Order of two Bloch levels at X in a simple cubic lattice with space group Pm3̄n

A particle in the infinite continuum has H = −∇² + V, with

V = −0.4 C₁ − 0.3 C₂
C₁ = cos(x + y) + cos(x − y) + cyclic
C₂ = cos 2x cos y − cos 2x cos z + cyclic

Lengths are in units of a/2π and energies of (2πħ/a)²/2m, for a cube of side a. Reciprocal vectors G = (h, j, l) have integer entries, and |G|² = h² + j² + l².

At Bloch vector k = (1/2, 0, 0), sector A is even under (x, y, z) → (x, y, −z), and odd under (−x, y, z) and (x, −y, z). Sector B is even under (x, −y, z), and odd under (x, y, −z) and (−x, y, z). Bound their lowest levels, E_A and E_B, and Δ = E_B − E_A. “+ cyclic” adds the two images, under x → y → z → x, of all the terms before it in its sum.

Bounds are rounded outwards (lower ones down, upper ones up), and each term in a sum's upper bound is rounded up. Percentages, and bounds on Δ for this V, come from the printed numbers.

Term by term V ≥ −(0.4×6 + 0.3×6) = −4.2, and subdividing the cell proves V ≥ v = −2.41.

Sector A has symmetrized waves of kinetic energy 1.25, 2.25, 3.25, …, of which 15 are needed.

function | kinetic energy t | mean square
f₁ = sin(x/2) sin y | 1.25 | 1/4
f₂ = sin(x/2) sin y cos z | 2.25 | 1/8
f₃ = sin(3x/2) sin y | 3.25 | 1/4
f₄ = sin(3x/2) sin y cos z | 4.25 | 1/8
f₅ = sin(x/2) sin 2y | 4.25 | 1/4
f₆ = sin(x/2) sin 2y cos z | 5.25 | 1/8
f₇ = sin(x/2) sin y cos 2z | 5.25 | 1/8
f₈ = sin(3x/2) sin 2y | 6.25 | 1/4
f₉ = sin(3x/2) sin y cos 2z | 7.25 | 1/8
f₁₀ = sin(5x/2) sin y cos z | 8.25 | 1/8
f₁₁ = sin(x/2) sin 2y cos 2z | 8.25 | 1/8
f₁₂ = sin(x/2) sin 3y | 9.25 | 1/4
f₁₃ = sin(5x/2) sin 2y | 10.25 | 1/4
f₁₄ = sin(x/2) sin 3y cos z | 10.25 | 1/8
f₁₅ = sin(3x/2) sin 3y | 11.25 | 1/4

C₁f₁ = −f₂ + f₄ − (1/2) f₅ + f₆ + (1/2) f₈
C₂f₁ = −(1/4) f₁ − (1/2) f₂ + (1/4) f₃ + (1/2) f₄ − (1/2) f₇ − (1/4) f₈ + (1/2) f₉ − (1/2) f₁₀ − (1/2) f₁₁ + (1/4) f₁₂ + (1/4) f₁₃ + (1/2) f₁₄ − (1/4) f₁₅
Vf₁ = 0.075 f₁ + 0.55 f₂ − 0.075 f₃ − 0.55 f₄ + 0.2 f₅ − 0.4 f₆ + 0.15 f₇ − 0.125 f₈ − 0.15 f₉ + 0.15 f₁₀ + 0.15 f₁₁ − 0.075 f₁₂ − 0.075 f₁₃ − 0.15 f₁₄ + 0.075 f₁₅

So f₁ has energy θ = 1.25 + 0.075 = 1.325, and squared couplings (after normalization) w₂ = 0.55²/2 = 0.15125, w₃ = 0.075² = 0.005625, w₄ = 0.55²/2 = 0.15125, w₅ = 0.2² = 0.04, w₆ = 0.4²/2 = 0.08, w₇ = 0.15²/2 = 0.01125, w₈ = 0.125² = 0.015625, w₉ = 0.15²/2 = 0.01125, w₁₀ = 0.15²/2 = 0.01125, w₁₁ = 0.15²/2 = 0.01125, w₁₂ = 0.075² = 0.005625, w₁₃ = 0.075² = 0.005625, w₁₄ = 0.15²/2 = 0.01125 and w₁₅ = 0.075² = 0.005625. W = V − v is nonnegative with mean 2.485 in f₁, so Cauchy–Schwarz gives W ≥ |Wf₁⟩⟨Wf₁|/⟨f₁, Wf₁⟩ (Aronszajn). This rank-one term lifts the lowest level of −∇² + v from −1.16 to at least E, for any E between that and the next level, −0.16, at which Σ w/(t + v − E) ≤ 2.485²/(E + 1.16) − 2.485. At E = −0.2 the left side is 0.15125/0.04 + 0.005625/1.04 + 0.19125/2.04 + 0.09125/3.04 + 0.015625/4.04 + 0.01125/5.04 + 0.0225/6.04 + 0.005625/7.04 + 0.016875/8.04 + 0.005625/9.04 ≤ 3.782 + 0.006 + 0.094 + 0.031 + 0.004 + 0.003 + 0.004 + 0.001 + 0.003 + 0.001 = 3.929 and the right is at least 3.947, so E_A ≥ −0.2. V averages 0.15 in f₂, so f₁ + u f₂ has energy (1.325 + 0.55 u + 1.2 u²)/(1 + 0.5 u²), and u = −0.46 gives E_A ≤ 1.20.

Sector B starts at t = 1.25, 2.25, 3.25, …, of which 15 are needed.

function | t | mean square
g₁ = sin(x/2) sin z | 1.25 | 1/4
g₂ = sin(x/2) cos y sin z | 2.25 | 1/8
g₃ = sin(3x/2) sin z | 3.25 | 1/4
g₄ = sin(3x/2) cos y sin z | 4.25 | 1/8
g₅ = sin(x/2) sin 2z | 4.25 | 1/4
g₆ = sin(x/2) cos 2y sin z | 5.25 | 1/8
g₇ = sin(x/2) cos y sin 2z | 5.25 | 1/8
g₈ = sin(3x/2) sin 2z | 6.25 | 1/4
g₉ = sin(3x/2) cos 2y sin z | 7.25 | 1/8
g₁₀ = sin(5x/2) cos y sin z | 8.25 | 1/8
g₁₁ = sin(x/2) cos 2y sin 2z | 8.25 | 1/8
g₁₂ = sin(x/2) sin 3z | 9.25 | 1/4
g₁₃ = sin(5x/2) sin 2z | 10.25 | 1/4
g₁₄ = sin(x/2) cos y sin 3z | 10.25 | 1/8
g₁₅ = sin(3x/2) sin 3z | 11.25 | 1/4

C₁g₁ = −g₂ + g₄ − (1/2) g₅ + g₇ + (1/2) g₈
C₂g₁ = (1/4) g₁ + (1/2) g₂ − (1/4) g₃ − (1/2) g₄ + (1/2) g₆ + (1/4) g₈ − (1/2) g₉ + (1/2) g₁₀ + (1/2) g₁₁ − (1/4) g₁₂ − (1/4) g₁₃ − (1/2) g₁₄ + (1/4) g₁₅
Vg₁ = −0.075 g₁ + 0.25 g₂ + 0.075 g₃ − 0.25 g₄ + 0.2 g₅ − 0.15 g₆ − 0.4 g₇ − 0.275 g₈ + 0.15 g₉ − 0.15 g₁₀ − 0.15 g₁₁ + 0.075 g₁₂ + 0.075 g₁₃ + 0.15 g₁₄ − 0.075 g₁₅

Here θ = 1.25 − 0.075 = 1.175, and w₂ = 0.25²/2 = 0.03125, w₃ = 0.075² = 0.005625, w₄ = 0.25²/2 = 0.03125, w₅ = 0.2² = 0.04, w₆ = 0.15²/2 = 0.01125, w₇ = 0.4²/2 = 0.08, w₈ = 0.275² = 0.075625, w₉ = 0.15²/2 = 0.01125, w₁₀ = 0.15²/2 = 0.01125, w₁₁ = 0.15²/2 = 0.01125, w₁₂ = 0.075² = 0.005625, w₁₃ = 0.075² = 0.005625, w₁₄ = 0.15²/2 = 0.01125 and w₁₅ = 0.075² = 0.005625. Now W has mean 2.335, and E = −0.18 lies between −1.16 and −0.16. The sum is 0.03125/0.02 + 0.005625/1.02 + 0.07125/2.02 + 0.09125/3.02 + 0.075625/4.02 + 0.01125/5.02 + 0.0225/6.02 + 0.005625/7.02 + 0.016875/8.02 + 0.005625/9.02 ≤ 1.563 + 0.006 + 0.036 + 0.031 + 0.019 + 0.003 + 0.004 + 0.001 + 0.003 + 0.001 = 1.667, against 2.335²/0.98 − 2.335 ≥ 3.228, so E_B ≥ −0.18. V averages −0.15 in g₂, so g₁ + u g₂ has energy (1.175 + 0.25 u + 1.05 u²)/(1 + 0.5 u²), and u = −0.26 gives E_B ≤ 1.15.

So far −1.38 ≤ Δ ≤ 1.35, which leaves the order open. Now let P project on a sector's n functions of least kinetic energy, listed above or not. Ritz's upper bound ignores the rest. Schur's lower bound keeps the couplings to them, but lowers V to −2.41 among them. Aronszajn's lowers W = V + 2.41 ≥ 0 to WP(PWP)⁻¹PW, and also bounds the second level, which Temple's inequality needs.

sector | n | Ritz (upper) | Schur | Aronszajn | Temple | (upper − best lower)/splitting | time
A | 1 | 1.33 | −0.27 | −0.20 | no bound | 3571% | 5 ms
A | 3 | 1.20 | 0.91 | 0.94 | 0.43 | 607% | 5 ms
A | 7 | 1.102 | 1.075 | 1.076 | 1.008 | 61% | 5 ms
A | 18 | 1.0862 | 1.0846 | 1.0846 | 1.0755 | 3.7% | 7 ms
A | 41 | 1.0849689 | 1.0849610 | 1.0849610 | 1.0848500 | 0.018% | 11 ms
A | 93 | 1.08496205 | 1.08496202 | 1.08496202 | 1.08496172 | 7.0×10⁻⁵% | 25 ms
B | 1 | 1.18 | −0.19 | −0.18 | no bound | 3175% | 4 ms
B | 3 | 1.14 | 0.91 | 0.93 | 0.56 | 490% | 5 ms
B | 7 | 1.068 | 1.023 | 1.025 | 0.910 | 100% | 6 ms
B | 18 | 1.04264 | 1.04198 | 1.04200 | 1.03691 | 1.5% | 7 ms
B | 41 | 1.042133 | 1.042120 | 1.042120 | 1.041906 | 0.030% | 10 ms
B | 93 | 1.04212169 | 1.04212168 | 1.04212168 | 1.04212144 | 2.3×10⁻⁵% | 26 ms

Hence −0.04284037 ≤ Δ ≤ −0.04284033, and B is lower. Among all the levels at this k (uncertified), E_A is shared by bands 7 and 8 and E_B is shared by bands 5 and 6.

First-order perturbation theory gives Δ = −0.15. Second order gives 1.325 − 0.15125/1 − 0.005625/2 − 0.19125/3 − 0.09125/4 − 0.015625/5 − 0.01125/6 − 0.0225/7 − 0.005625/8 − 0.016875/9 − 0.005625/10 ≈ 1.073 for A, which is provably too low, by about 28% of |Δ|. For B it gives 1.175 − 0.03125/1 − 0.005625/2 − 0.07125/3 − 0.09125/4 − 0.075625/5 − 0.01125/6 − 0.0225/7 − 0.005625/8 − 0.016875/9 − 0.005625/10 ≈ 1.071, which is provably too high, by about 67% of |Δ|.

With λV in place of V, the two unrounded second-order sums predict Δ ≈ −0.15 λ + 0.148 λ².

λ | predicted | certified Δ
−1 | 0.298 | [0.321, 0.322]
0.25 | −0.0283 | [−0.0289, −0.0288]
0.5 | −0.0380 | [−0.0431, −0.0430]
1 | −0.00200 | [−0.0429, −0.0428]
2 | 0.292 | [−0.0144, −0.0143]
4 | 1.77 | [−0.000719, −0.000718]